Weighted cluster bounds for the extended Hubbard model on the ladder with decorated rungs at n = 1

Spin-½ electrons move on an infinite one-dimensional lattice with sites A, B and C in each cell. Each cell's bonds, with the far end's cell offset in brackets, are of two types:
  α (legs): A–A(1), C–C(1), with t = 1, V = 0.5
  β (rungs): A–B, B–C, with t = 0.5, V = 0.25
Coordination numbers are 3 for A and C, and 2 for B.

  H = Σ_bonds [−t T_ij + V q_i q_j] + Σ_sites (U/2) q_i²,

with T_ij = Σ_σ (c†_iσ c_jσ + h.c.) and q_i = n_i − 1. Here U = 3. There is n = 1 electron per site, and e is the ground-state energy per site. How well do clusters of 2 to 8 sites bound e from below?

Bounds are rounded outwards (lower ones down, upper ones up), and levels are rounded down unless marked “about”. Unless stated otherwise, gaps and percentages come from the printed numbers.

Single bonds. Sharing each site's terms equally among its bonds writes H as a sum of two-site operators h.
  α, 2 per cell (1 = A, 2 = A): h = −T_12 + 0.5 q_1 q_2 + 0.5(q_1² + q_2²). Its covalent and even ionic singlets form [[0, −2], [−2, 0.5]]. With N = 0 to 4 electrons the lowest levels are 1.5, −0.5, 0.25 − 0.25√65 ≥ −1.7656, −0.5 and 1.5.
  β, 2 per cell (1 = A, 2 = B): h = −0.5 T_12 + 0.25 q_1 q_2 + 0.5 q_1² + 0.75 q_2². Its covalent and even ionic singlets form [[0, −1], [−1, 1]]. The levels are 1.5, 0.625 − 0.125√17 ≥ 0.1096, 0.5 − 0.5√5 ≥ −0.6181, 0.625 − 0.125√17 ≥ 0.1096 and 1.5.
The minima add, so e ≥ [2 × (−1.7656) + 2 × (−0.6181)]/3 ≥ −1.5892.

Upper bounds come from trial states. Uncorrelated sites, filled at random so as to minimize just the on-site terms, have energy 0. A Hartree–Fock state in a doubled cell (local spins up to 0.45, hardly any net spin) gives e ≤ −0.5374. Matrix-product states of bond dimension 16, 40 and 100 give e ≤ −0.5653, −0.5770 and −0.5847. A gap is the distance from a lower bound to −0.5847, relative to the energy 0.5847 gained over the uncorrelated sites.

Anderson's clusters. Averaging a ground state over the lattice's symmetries keeps its energy and gives equivalent terms equal means. The equivalent sites are A ~ C. So if a cluster operator h has the same total coefficient, for each type of term, as one cell of H, then 3e = ⟨h⟩, which is at least the lowest level λ of h over all sectors of particle number and Sᶻ. Particle–hole symmetry makes a chemical potential unnecessary. A cluster's means refer to the lowest state of h, or to a mixture if there are several. The table gives the lower bound on e when each total is shared equally, and when the shares are optimized. Sites are named by position, so B1 is site B of cell 1.
row | sites | shape | bonds | largest sector | equal weights | optimized | gap | seconds
(a) | A0 B0 A1 | path | 1α 1β | 9 | −1.1337 | −1.1299 | 93% | <0.1
(b) | A0 A1 B1 A2 | star | 2α 1β | 36 | −0.8177 | −0.7281 | 25% | <0.1
(c) | A0 A1 B1 A2 A3 | tree | 3α 1β | 100 | −0.8914 | −0.7246 | 24% | 0.1
(d) | A0 A1 B1 C1 A2 | tree | 2α 2β | 100 | −0.9108 | −0.7117 | 22% | <0.1
(e) | A0 A1 A2 B2 A3 A4 | tree | 4α 1β | 400 | −0.9615 | −0.7106 | 22% | 0.2
(f) | A0 A1 B1 A2 B2 A3 | tree | 3α 2β | 400 | −0.7952 | −0.7042 | 20% | 0.2
(g) | A0 A1 A2 B2 A3 A4 A5 | tree | 5α 1β | 1225 | −0.9305 | −0.7085 | 21% | 2
(h) | A0 A1 B1 C1 A2 B2 A3 | tree | 3α 3β | 1225 | −0.8834 | −0.6898 | 18% | 2
(i) | A0 A1 A2 A3 B3 A4 A5 A6 | tree | 6α 1β | 4900 | −0.9122 | −0.7047 | 21% | 10
(j) | A0 B0 C0 A1 B1 C1 A2 C2 | 6-ring, two dangling sites | 4α 4β | 4900 | −0.7771 | −0.6945 | 19% | 9
With equal weights (c), (d), (e), (g), (h) and (i) each lose to some smaller cluster. Optimized, (b) with 4 sites beats every equal-weight row.

Number the sites as listed, from 1. Row (a) has bonds α 13, β 12. Its optimized weights round to
  h = −2 T_13 − T_12 + 2.63 q_1² + 0.37 q_3² + 1.5 q_2² + q_1 q_3 + 0.5 q_1 q_2.
With 0, 1, 2, … electrons the lowest levels are about 6.00, 0.59, −2.40, −3.390, −2.40, 0.59, 6.00. The proved minimum gives e ≥ −3.3897/3 = −1.1299.

Row (e) has bonds α 12 23 35 56, β 34. Its optimized weights round to
  h = −0.19(T_12 + T_56)/2 − 1.81(T_23 + T_35)/2 − T_34 − 0.05(q_1² + q_6²)/2 + 0.72(q_2² + q_5²)/2 + 2.33 q_3² + 1.5 q_4² + 0.11(q_1 q_2 + q_5 q_6)/2 + 0.89(q_2 q_3 + q_3 q_5)/2 + 0.5 q_3 q_4.
The levels are about 6.00, 1.45, −1.04, −1.76, −2.08, −2.132, −2.132, −2.132, −2.08, −1.76, −1.04, 1.45, 6.00. The proved minimum gives e ≥ −2.1320/3 ≥ −0.7107. A separate certificate, not shown, has less rounded coefficients, and its own minimum over all particle numbers gives −0.7106.

Row (f) has bonds α 12 24 46, β 23 45. Its optimized weights round to
  h = −0.98(T_12 + T_46)/2 − 1.02 T_24 − (T_23 + T_45)/2 + 0.09(q_1² + q_6²)/2 + 2.91(q_2² + q_4²)/2 + 1.5(q_3² + q_5²)/2 + 0.4(q_1 q_2 + q_4 q_6)/2 + 0.6 q_2 q_4 + 0.5(q_2 q_3 + q_4 q_5)/2.
The levels are about 6.00, 2.31, −0.13, −1.07, −1.78, −1.97, −2.112, −1.97, −1.78, −1.07, −0.13, 2.31, 6.00. The proved minimum gives e ≥ −2.1125/3 ≥ −0.7042.

Row (h) has bonds α 12 25 57, β 23 34 56. In its certificate, h is the sum over rows of the coefficient times the average of the operators.
operators | equal share | mean at equal shares (uncertified) | optimized coefficient, rounded
T_ij on α bonds, total −2:
  T_12 | 1/3 | 1.70 | −0.62
  T_25 | 1/3 | 0.78 | −1.03
  T_57 | 1/3 | 1.69 | −0.35
T_ij on β bonds, total −1:
  T_23 | 1/3 | 0.42 | −0.66
  T_34 | 1/3 | 1.48 | −0.07
  T_56 | 1/3 | 0.46 | −0.27
q_i² on A and C, total 3:
  q_1² | 1/5 | 0.34 | 0.18
  q_2² | 1/5 | 0.39 | 1.55
  q_4² | 1/5 | 0.18 | −0.01
  q_5² | 1/5 | 0.39 | 1.26
  q_7² | 1/5 | 0.34 | 0.02
q_i² on B, total 1.5:
  q_3² | 1/2 | 0.20 | 1.25
  q_6² | 1/2 | 0.05 | 0.25
q_i q_j on α bonds, total 1:
  q_1 q_2 | 1/3 | −0.29 | 0.2
  q_2 q_5 | 1/3 | −0.09 | 0.51
  q_5 q_7 | 1/3 | −0.28 | 0.29
q_i q_j on β bonds, total 0.5:
  q_2 q_3 | 1/3 | −0.03 | −0.18
  q_3 q_4 | 1/3 | −0.16 | 0.44
  q_5 q_6 | 1/3 | −0.03 | 0.24
The levels are about 6.00, 2.57, 0.15, −1.26, −1.71, −1.97, −2.068, −2.070, −2.068, −1.97, −1.71, −1.26, 0.15, 2.57, 6.00. The proved minimum gives e ≥ −2.0697/3 = −0.6899. A separate certificate with less rounded coefficients gives −0.6898. Equal weights let ⟨T_34⟩ exceed ⟨T_23⟩ by 1.06, and the optimum brings both to about 0.64.

Reweighting (h) gains 0.1936, or 65% of its gap at equal weights. By the unrounded bounds of separate runs, reweighting only T_ij gives 44% of that gain, only q_i² gives 43% and only q_i q_j gives 26%. Reweighting all but T_ij gives 80%, all but q_i² gives 47% and all but q_i q_j gives over 99%.

The gap 0.1051 of (h) splits among the terms of H by the difference of their uncertified means:
term | coefficient per site | mean in the bound | in the best trial state | part of the gap
T_ij on α bonds | −2/3 | 1.2224 | 1.0476 | 0.1165
T_ij on β bonds | −1/3 | 0.6424 | 0.6045 | 0.0126
q_i² on A and C | 1 | 0.3426 | 0.3064 | −0.0362
q_i² on B | 0.5 | 0.1075 | 0.1068 | −0.0004
q_i q_j on α bonds | 1/3 | −0.1506 | −0.1147 | 0.0120
q_i q_j on β bonds | 1/6 | −0.0411 | −0.0381 | 0.0005
These approximate parts add up to 0.1050.

Result: −0.6898 ≤ e ≤ −0.5847, a gap of 18%. The lower bound comes from the separate certificate for row (h). The best mean-field energy found, −0.5374, is too high by 0.0473 to 0.1524.